Combining N-representability conditions on a budget: 6 electrons in 6 orbitals of vinyl chloride with its C2–H6 bond stretched to 1.45 Å

Vinyl chloride (C₂H₃Cl, SMILES C=CCl, with its heavy atoms numbered from the left), with its C2–H6 bond stretched from 1.08 to 1.45 Å. Bond lengths in Å: C1–C2 1.32; C2–Cl 1.72. We keep 6 electrons in 6 localized RHF/6-31G orbitals, and freeze the other 26. Filled in the mean field: 1 = σ(C2–Cl), 2 = σ(C2–H6), 3 = π(C1–C2). Empty: 4 = π*(C1–C2), 5 = σ*(C2–Cl), 6 = σ*(C2–H6).

H = Σ h_pq E_pq + ½ Σ (pq|rs)(E_pq E_rs − δ_qr E_ps), where E_pq = a_p†a_q + b_p†b_q, and a and b annihilate up and down electrons. Our bounds are for this finite model, defined by these rounded integrals, with h_pq = h_qp, (pq|rs) = (qp|rs) = (rs|pq) and all others zero. Repulsion integrals under 10 were replaced by their mean field. All energies are in millihartree.
h11 = −2810, h22 = −2554, h33 = −2239, h44 = −1983, h55 = −2066, h66 = −2028, h12 = −167, h15 = −352, h16 = −34, h25 = −47, h26 = −367, h34 = 367, h56 = −22
(11|11) = 619, (11|22) = 352, (11|33) = 345, (11|44) = 362, (11|55) = 550, (11|66) = 353, (22|22) = 587, (22|33) = 350, (22|44) = 363, (22|55) = 374, (22|66) = 566, (33|33) = 459, (33|44) = 466, (33|55) = 368, (33|66) = 347, (44|44) = 495, (44|55) = 388, (44|66) = 362, (55|55) = 546, (55|66) = 380, (66|66) = 588
(12|12) = 15, (13|13) = 14, (14|14) = 16, (15|15) = 137, (16|16) = 16, (23|23) = 18, (24|24) = 23, (25|25) = 20, (26|26) = 163, (34|34) = 141, (35|35) = 13, (36|36) = 12, (45|45) = 19, (46|46) = 17, (56|56) = 22
(11|12) = 27, (11|15) = 17, (11|16) = −14, (11|25) = 31, (11|26) = 92, (11|34) = −98, (11|56) = 12, (22|12) = 14, (22|15) = 92, (22|16) = 35, (22|26) = 20, (22|34) = −102, (33|12) = 10, (33|15) = 89, (33|26) = 88, (33|56) = −24, (44|12) = 15, (44|15) = 95, (44|26) = 99, (44|56) = −21, (55|12) = 23, (55|15) = 55, (55|16) = −12, (55|25) = 19, (55|26) = 111, (55|34) = −104, (66|15) = 95, (66|16) = 33, (66|34) = −100, (66|56) = −10
(12|15) = 14, (12|25) = 14, (12|26) = 22, (12|34) = −14, (12|56) = 12, (13|14) = −14, (13|24) = −10, (13|35) = 12, (13|45) = −15, (14|24) = 11, (14|35) = −13, (14|45) = 16, (15|16) = 12, (15|26) = 46, (15|34) = −42, (15|56) = −16, (16|56) = 12, (23|24) = −20, (23|36) = 14, (23|46) = −16, (24|36) = −15, (24|45) = 10, (24|46) = 19, (25|56) = 18, (26|34) = −44, (35|45) = −15, (36|46) = −14

What is the best lower bound on the energy E of the lowest singlet that we can find, if the conditions that we add to P, Q and G may cost 2500 in all? The variational 2-RDM (two-electron reduced density matrix) lower bound, or bootstrap, is a semidefinite program. Its unknowns are the one- and two-body moments (expectation values), and it minimizes ⟨H⟩ under conditions that the true state meets. The moments that it finds, the minimizer, need not be those of any state. They can be taken real, and averaged over spin rotations and the changes of orbitals' signs that leave H unchanged. We start with the sum rules ⟨N⟩ = 6, ⟨E_pq N⟩ = 6⟨E_pq⟩ and ⟨S²⟩ = 0, and with ⟨O†O⟩ ≥ 0 for every O that removes two electrons (the P condition), adds two (Q) or moves one (G).

For orbital 1, say, n1 = E11, m1 = 2 − n1, S1 is its spin, and z1, s1 and d1 project on zero, single and double occupation. A configuration lists the number of electrons in each orbital. The upper bound comes from a truncated configuration-interaction (CI) trial state, here CI with a fixed number of electrons in each group of orbitals (2 in {1,5}, 2 in {2,6}, 2 in {3,4}), at −9522.206. Its main configurations, with their weights rounded down, are 222000 92.5%, 220200 3.7%, 202002 1.9%, 022020 0.63%, 211101 0.43%, 121110 0.21%. We build several such states with the help of full CI, which is affordable here, and pick one with a small error. Full CI also guides the search, by showing how much is left to gain. Numbers are computed in floating point unless they are called proved. Proved bounds are rounded outwards. Unproved energies and gains can be off by 1 in their last digit, as we round them so that they add up. Working uses the printed numbers, an expectation value given without working uses the unrounded moments, and a 0 may be a small number rounded.

P, Q and G give −9529.979, which leaves a gap of 7.773. We show a few of the moments, rounded, in units of 10⁻⁵. We mostly pick ones that differ a lot from the trial state's, or that a test below depends on.
moment | meaning | trial state | minimizer
d4 | π*(C1–C2) doubly occupied | 3906 | 4507
m2n4 | holes in σ(C2–H6) times electrons in π*(C1–C2) | 865 | 2586
m3n4 | holes in π(C1–C2) times electrons in π*(C1–C2) | 16290 | 18041
n4n6 | electrons in π*(C1–C2) times electrons in σ*(C2–H6) | 865 | 2505
S3·S4 | spin correlation of π(C1–C2) and π*(C1–C2) | −90 | −61
S4·S5 | spin correlation of π*(C1–C2) and σ*(C2–Cl) | −151 | −87
E62² | a pair from σ(C2–H6) to σ*(C2–H6) | −28624 | −30651
Against the trial state, the minimizer changes the terms of H that move no electrons by +9.57. Among the others, it saves most on moving a pair from σ(C2–H6) to σ*(C2–H6) (−3.30), then a pair from σ(C2–Cl) to σ*(C2–Cl) (−2.45), then a pair from π(C1–C2) to π*(C1–C2) (−2.35).
With K = n4 + n5 + n6 electrons excited, ⟨K(K − 1)⟩/⟨K⟩ would be 1 for double excitations alone. It is 1.09 in the trial state and 1.52 in the minimizer, whose excitations come in larger bunches.

Erdahl's T1 condition is ⟨O†O + OO†⟩ ≥ 0 for any sum O of products of three annihilators. The three-body terms cancel. T2 is like T1, but for products of a creator followed by two annihilators. The negative eigenvalues of the whole T1 matrix, over spin orbitals, add up to −15524 in those units, with most weight on products of the orbitals 234 (10%), 246 (8%), 236 (8%) and 346 (7%). Those of T2 add up to −78080, led by 4†34 (4%), 3†26 (3%), 4†26 (3%) and 3†34 (3%).

To find the numbered tests, we scan thousands of simple inequalities at the minimizer, and pick a few that it breaks, favouring short ones with a large estimated gain.

(1) The spin of π*(C1–C2) can't pair fully with π(C1–C2), σ*(C2–Cl) and σ*(C2–H6) at once. They have spin j ≤ 3/2, and its product with a spin ½ is at least −(j + 1)/2. So S4·(S3 + S5 + S6) ≥ −(5/4) s4.
⟨(5/4) s4 + S3·S4 + S4·S5 + S4·S6⟩ = (5/4)(121) + (−61) + (−87) + (−95) ≈ −92, which is impossible. The trial state gives 264. Mixing in 92/356 ≈ 26% of the trial state would repair it, so alone it can close at most that much of the gap.

(2) This tests the amplitude for moving two electrons from σ(C2–H6) and π*(C1–C2) to π(C1–C2) and σ*(C2–H6) with the T2 operators u = E64a3 and v = E23a3, writing (u,v) for ⟨u†v + vu†⟩.
(u,u) = ⟨n4 − ½ m3n4 + ½ m3n6 − ½ n4n6 − 2 S4·S6⟩ = 9135 − ½(18041) + ½(2430) − ½(2505) − 2(−95) = 267
(v,v) = ⟨½ m2 + z3 − ½ m2m3⟩ = ½(5461) + 4459 − ½(2445) = 5967
(u,v) = ⟨½ E32E64⟩ = ½(5873) = 2936.5
For O = 2u − v, (O,O) = 4(267) + 5967 − 4(2936.5) = −4711, which is impossible. The trial state gives 617.

(3) This tests the amplitude for moving two electrons from σ(C2–H6) and π*(C1–C2) to π(C1–C2) and σ*(C2–H6) with the T2 operators u = E64a3, v = E23a3 and w = E53a4.
(u,u) = ⟨n4 − ½ m3n4 + ½ m3n6 − ½ n4n6 − 2 S4·S6⟩ = 9135 − ½(18041) + ½(2430) − ½(2505) − 2(−95) = 267
(v,v) = ⟨½ m2 + z3 − ½ m2m3⟩ = ½(5461) + 4459 − ½(2445) = 5967
(w,w) = ⟨n4 − ½ m3n4 + ½ m3n5 − ½ n4n5 − 2 S3·S5⟩ = 9135 − ½(18041) + ½(1084) − ½(1214) − 2(98) = −146.5, which is already impossible
(u,v) = ⟨½ E32E64⟩ = ½(5873) = 2936.5
(u,w) = ⟨−½ E63E35 − ½ E45E64⟩ = −½(−127) − ½(−227) = 177
(v,w) = ⟨−½ E32E54 − ½ E52E34⟩ = −½(−34) − ½(−87) = 60.5
For O = 4u − 2v − w, (O,O) = 16(267) + 4(5967) + (−146.5) − 16(2936.5) − 8(177) + 4(60.5) = −20164.5, which is impossible. The trial state gives 2721.

(4) The spin of π*(C1–C2) can't pair fully with σ*(C2–Cl) and σ*(C2–H6) at once. They have spin j ≤ 1. So S4·(S5 + S6) ≥ −s4.
⟨s4 + S4·S5 + S4·S6⟩ = 121 + (−87) + (−95) = −61, which is impossible. The trial state gives 187.

T2′ extends T2 by letting each of its two squares add its own single annihilators, on any of the same orbitals, to O. Braces limit O to some orbitals. Three sets in braces give the orbitals for each of O's three factors. Doublet or quartet limits O to that spin. We can ask that a few orbitals have a positive reduced density matrix, with only the electron numbers and spins that the other orbitals can complete. Its higher moments are new unknowns, shared with any other condition on those orbitals.
A condition's cost is its number of Lagrange multipliers: one for an equation or inequality, and r(r + 1)/2 for each spin block with r rows, which makes 2034 for P, Q and G. Its least eigenvalue is that of its matrix at the current minimizer, in the moments' units, with a row for each distinct product of operators. Its gain is the rise in the bound when we add it and solve again. A density matrix has a row for each allowed state. Higher moments are chosen to make the least eigenvalue as large as possible, even where kept conditions share them.
These are the candidates, each tried on its own. Some come from the tests. The others are of types drawn at random, with any orbitals picked from many choices for a large estimated gain, at this minimizer or at the one with another candidate added.
condition | cost | least eigenvalue | gain
(a) (1) alone | 1 | – | 0.052
(b) T2 on {2,5,6}†{3}{3,4} | 51 | −568 | 0.942
(c) density matrices of {1,2,5}, {1,2,6} and {1,5,6} | 315 | −29 | 1.013
(d) T2′ on {1,2,6} | 606 | −269 | 0.650
(e) quartet T2 on {1,3,4,5,6} | 1275 | −364 | 1.772
(f) quartet T2 on {1,2,3,4,6} | 1275 | −613 | 2.807
(g) T2 on {2,3,4,6}†{2,6}{2,3,4,6} | 1386 | −973 | 1.909
(h) T2′ on {2,3,4,6}†{3,4}{2,3,6} | 1588 | −1150 | 1.896

Do the gains add? We try some pairs.
conditions | cost | sum of their gains | gain together
(a) and (c) | 316 | 1.065 | 1.065
(a) and (d) | 607 | 0.702 | 0.679
(b) and (c) | 366 | 1.955 | 2.107
(b) and (d) | 657 | 1.592 | 1.374
(b) and (e) | 1326 | 2.714 | 2.680
(b) and (g) | 1437 | 2.851 | 1.911
(b) and (h) | 1639 | 2.838 | 1.899
(c) and (e) | 1590 | 2.785 | 2.224
(c) and (f) | 1590 | 3.820 | 3.288
(d) and (e) | 1881 | 2.422 | 1.989
(f) and (g) | 2661 | 4.716 | 2.807
(g) and (h) | 2974 | 3.805 | 1.942
Of these pairs, (f) and (g) overlap most, by 1.909. (b) and (c) help each other most, by 0.152.

These are all the combinations that fit the budget and leave no room for another candidate.
conditions | cost | sum of their gains | gain together
(a), (b), (c), (d) and (e) | 2248 | 4.429 | 3.087
(a), (b), (c), (d) and (f) | 2248 | 5.464 | 3.288
(a), (b), (c), (d) and (g) | 2359 | 4.566 | 2.655
(a), (b), (c) and (h) | 1955 | 3.903 | 2.665
(a), (b), (d) and (h) | 2246 | 3.540 | 2.344
We keep (a), (b), (c), (d) and (f). Adding up the separate gains would have made the same choice.

The gap is now 4.485. What is still wrong with the minimizer? The unit is now 10⁻⁴.
moment | meaning | trial state | minimizer
z1 | σ(C2–Cl) empty | 69 | 88
m1n4 | holes in σ(C2–Cl) times electrons in π*(C1–C2) | 38 | 112
m3n5 | holes in π(C1–C2) times electrons in σ*(C2–Cl) | 38 | 116
E51² | a pair from σ(C2–Cl) to σ*(C2–Cl) | −1650 | −1769
E31E54 | electrons from σ(C2–Cl) to π(C1–C2) and from π*(C1–C2) to σ*(C2–Cl) | 272 | 351
Against the trial state, the minimizer changes the terms of H that move no electrons by +6.86. Among the others, it saves most on moving a pair from σ(C2–Cl) to σ*(C2–Cl) (−1.62), then a pair from σ(C2–H6) to σ*(C2–H6) (−1.46), then an electron from σ(C2–Cl) to σ(C2–H6) (−1.13).

The negative eigenvalues of T1 add up to −518, led by 145 (12%), 135 (10%), 236 (8%) and 156 (6%). Those of T2 add up to −2397, led by 4†34 (5%), 3†15 (4%), 3†34 (4%) and 4†15 (4%).

(5) This tests the amplitude for moving two electrons from σ(C2–Cl) and π*(C1–C2) to π(C1–C2) and σ*(C2–Cl) with the T2′ operators u = a1E13, v = m1a3 and w = E54a1.
(u,u) = ⟨m1 − z1 − 2 S1·S3⟩ = 214 − 88 − 2(−8) = 142
(v,v) = ⟨m1 + 2 z1⟩ = 214 + 2(88) = 390
(w,w) = ⟨n4 − ½ m1n4 + ½ m1n5 − ½ n4n5 − 2 S4·S5⟩ = 881 − ½(112) + ½(380) − ½(112) − 2(−10) = 979
(u,v) = ⟨½ m1 + z1⟩ = ½(214) + 88 = 195
(u,w) = ⟨E31E54⟩ = 351
(v,w) = ⟨½ E31E54⟩ = ½(351) = 175.5
For O = 8u − 3v − 2w, (O,O) = 64(142) + 9(390) + 4(979) − 48(195) − 32(351) + 12(175.5) = −1972, which is impossible. The trial state gives 1184.

Leaving out each addition in turn would lose 0.000, 0.000, 0.259, 0.000 and 1.181. So T2′ on {1,2,6}, for one, could now be dropped. For comparison, P, Q and G would leave 2.809 with all of T1 at a cost of 2695, or 1.863 with all of T2′ at a cost of 30201.

For the conditions that we kept, the Lagrange multipliers write H as a constant plus terms with nonnegative expectation values (a sum-of-squares certificate, too long to print). Rounding them and the trial state, checking in exact arithmetic and rounding the result outwards proves −9526.691 ≤ E ≤ −9522.205.
Evaluating the certificate in the trial state shows where the remaining gap is, rounded so as to add up: 0.163 in P, 0.847 in Q, 2.095 in G, 0.004 in T2 on {2,5,6}†{3}{3,4}, 0.586 in the density matrices of {1,2,5}, {1,2,6} and {1,5,6} and 0.790 in quartet T2 on {1,2,3,4,6}. The other conditions have under 0.001 each. Full CI gives −9523.924, so 1.718 of the gap is the trial state's own error.